A band-filling lower bound for the Kondo lattice model on the NbO net at n = 1

Spin-½ electrons move on an infinite three-dimensional lattice with sites A, B and C in each cell. Each site i also has a localized spin ½, labelled i′. Each cell's bonds, with the far end's cell offset in brackets, are B–A(1,0,0), C–A(1,0,0), A–B(0,1,0), C–B(0,1,0), A–C(0,0,1), B–C(0,0,1). Each site has four bonds.

  H = −Σ_bonds t T_ij + Σ_sites J_K S_i·S_i′,

with T_ij = Σ_σ (c†_iσ c_jσ + h.c.), n_i = n_i↑ + n_i↓ and S_i the spin at i. Here t = 1 and J_K = 2. There is n = 1 electron per site, and e is the ground-state energy per site. How well does Pauli's principle for composite fermions bound e?

Bounds are rounded outwards (lower ones down, upper ones up). Gaps and percentages come from the printed numbers.

All sites are equivalent, so a ground state averaged over lattice symmetries and spin rotations has ⟨n_iσ⟩ = 1/2. Let F_i = (S_i′·σ)c_i, with σ the Pauli matrices, and y = S_i·S_i′. Summed over spin, c†F = 2y and F†F = (3/4)n_i − 2y. The mean anticommutators are 1 for c and 3/4 − 2⟨y⟩ for F, with no cross term, and ⟨y⟩ ≥ −3/4 makes the latter at most 9/4. For any μ and λ, H − (μ − 3λ/4)N is a quadratic form in (c, F), and each level ε of the hopping matrix gives it the block [[ε − μ, 0.5 + λ/2], [0.5 + λ/2, λ]]. Since 0 ≤ A†A ≤ {A, A†} for any sum A of these operators, the matching block of occupations lies between 0 and diag(1, 9/4). Its least energy f is the sum of the negative eigenvalues of that diagonal matrix times the form's block. They solve E² − τE + D = 0, with τ the product's trace and D its determinant. With both spins,
  e ≥ μ − 0.75λ + 2 avg f(ε),
where avg is the mean over the levels.

At wave vector k the levels solve ε³ − (6 + 2 cos(k₁ + k₂) + 2 cos(k₁ + k₃) + 2 cos(k₂ + k₃))ε + 4 cos k₁ + 4 cos k₂ + 4 cos k₃ + 4 cos(k₁ + k₂ + k₃) = 0. Let w sum the products of t over the walks of j steps from A to each site. By j:
    1: 1 on B(−1,0,0), C(−1,0,0), C(0,0,1), B(0,1,0). Σw² = 4.
    2: 4 on A; 1 on A(−1,−1,0), C(−1,−1,0), A(−1,0,−1), B(−1,0,−1), C(−1,0,1), B(−1,1,0), B, C, B(0,1,1), C(0,1,1), A(1,0,1), A(1,1,0). Σw² = 28.
    3: 7 on 4 sites; 2 on 8 sites; 1 on 20 sites. Σw² = 248.
    4: 28 on A; 12 on 8 sites; 10 on 4 sites; 4 on A(0,−1,−1), A(0,1,1); 3 on 16 sites; 2 on 4 sites; 1 on 28 sites. Σw² = 2556.
    5: 62 on 4 sites; 30 on 8 sites; 18 on 16 sites; 13 on 4 sites; 4 on 32 sites; 2 on 24 sites; 1 on 20 sites. Σw² = 29064.
    6: 248 on A; 140 on 8 sites; 111 on 4 sites; 72 on A(0,−1,−1), A(0,1,1); 56 on 16 sites; 40 on 4 sites; 28 on 8 sites; 23 on 16 sites; 16 on 4 sites; 8 on 8 sites; 6 on 32 sites; 5 on 16 sites; 4 on A(0,−2,−2), A(0,2,2); 3 on 8 sites; 2 on 16 sites; 1 on 28 sites. Σw² = 352552.
The moment M_j = avg ε^j is (−1)^j w at the start, and M_2j = Σw². So M_2 = 4, M_4 = 28, M_6 = 248 and M_8 = 2556, and odd ones vanish.

A site's |t| add up to 4, so x = ε/4 lies in [−1, 1], and any polynomial p(x) ≤ f there gives a bound. It suffices that p ≤ 0, p ≤ τ and p² − τp + D ≥ 0, which exact root isolation confirms. The mean of x^j is M_j/4^j, shown rounded where it is long.
  μ = −0.3, λ = 0.1: τ = ε + 0.525, D = 0.225ε − 0.613125, p = −1.541x² + 1.942x − 0.65, and −0.375 + 2(−0.65 − 1.541 × 0.25) gives e ≥ −2.4455.
  μ = −0.2, λ = 0.1: τ = ε + 0.425, D = 0.225ε − 0.635625, p = 0.547x⁴ − 0.049x³ − 1.877x² + 2.03x − 0.652, and −0.275 + 2(−0.652 − 1.877 × 0.25 + 0.547 × 0.10938) gives e ≥ −2.3979.
  μ = −0.2, λ = 0.1: τ = ε + 0.425, D = 0.225ε − 0.635625, p = −0.912x⁶ − 0.073x⁵ + 1.662x⁴ + 0.01x³ − 2.22x² + 2.023x − 0.622, and −0.275 + 2(−0.622 − 2.22 × 0.25 + 1.662 × 0.10938 − 0.912 × 31/512) gives e ≥ −2.3759.
For the last, with each entry rounded from its exact value:
ε | τ | D | roots | f | p
−4 | −3.575 | −1.536 | −3.963, 0.388 | −3.963 | −4.052
−3 | −2.575 | −1.311 | −3.010, 0.435 | −3.010 | −3.011
−2 | −1.575 | −1.086 | −2.094, 0.519 | −2.094 | −2.098
−1 | −0.575 | −0.861 | −1.259, 0.684 | −1.259 | −1.260
0 | 0.425 | −0.636 | −0.613, 1.038 | −0.613 | −0.622
1 | 1.425 | −0.411 | −0.246, 1.671 | −0.246 | −0.249
2 | 2.425 | −0.186 | −0.074, 2.499 | −0.074 | −0.077
3 | 3.425 | 0.039 | 0.012, 3.413 | 0 | −0.003
4 | 4.425 | 0.264 | 0.061, 4.364 | 0 | −0.132

Upper bounds come from trial states. Uncorrelated sites, filled at random so as to minimize just the on-site terms, have energy −1.5. A Fermi sea among frozen local spins (hardly any net spin) gives e ≤ −1.8568. Separate rods holding 2/3 of the bonds, in matrix-product states of bond dimension 120, give e ≤ −1.9437. A gap is the distance from a lower bound to −1.9437, relative to the energy −1.5 + 1.9437 = 0.4437 gained over the uncorrelated sites.

Higher degrees use longer walks:
highest degree allowed | μ | λ | lower bound | gap | seconds
2 | −0.3 | 0.1 | −2.4455 | 113% | 0.2
4 | −0.2 | 0.1 | −2.3979 | 102% | 0.2
6 | −0.2 | 0.1 | −2.3759 | 97% | 0.2
8 | −0.2 | 0.1 | −2.3679 | 96% | 0.3
12 | −0.19 | 0.11 | −2.3646 | 95% | 0.4
16 | −0.2 | 0.11 | −2.3643 | 95% | 0.5
24 | −0.2 | 0.12 | −2.3638 | 95% | 0.9

Bounding the two parts of H separately gives −1.7620 for the free band (at degree 24) and −1.5 for the on-site term, or −3.2620 together, a gap of 297%. The table's last row closes 68% of that. With λ = 0, which leaves out the identity for F†F, degree 24 gives −2.4083 in place of −2.3638.

Anderson's bound instead spreads one cell of H over equivalent terms of an operator h on the sites A000 B000 C001 B011, numbered from 1, and takes its lowest level over all particle numbers. Sites are named by position, so B100 is site B of cell (1,0,0). The best weights round to
  h = −6(T_13 + T_23 + T_34)/3 + 6 S_3·S_3′.
With 0, 1, 2, … electrons the lowest levels are about 0.00, −6.38, −7.686, −7.686, −7.686, −7.686, −7.686, −6.38, 0.00. The proved minimum gives e ≥ −7.6859/3 ≥ −2.5620.
Below, J_K varies, and new upper bounds are from mean-field states or uncorrelated sites.
J_K | separate parts | degree 24 | cluster | upper bound
0.5 | −2.1370 | −1.8165 | −2.3208 | −1.7542
1 | −2.5120 | −1.9510 | −2.3604 | −1.7790
2 | −3.2620 | −2.3638 | −2.5620 | −1.9437
4 | −4.7620 | −3.5100 | −3.5034 | −3.0000
8 | −7.7620 | −6.2565 | −6.2288 | −6.0000
The cluster beats the degree-24 bound at J_K = 4 and 8.

Result: −2.3638 ≤ e ≤ −1.9437, a gap of 95%. The lower bound comes from band filling at degree 24, by a separate certificate that is not shown. The best mean-field energy found, −1.8568, is too high by 0.0869 to 0.5070.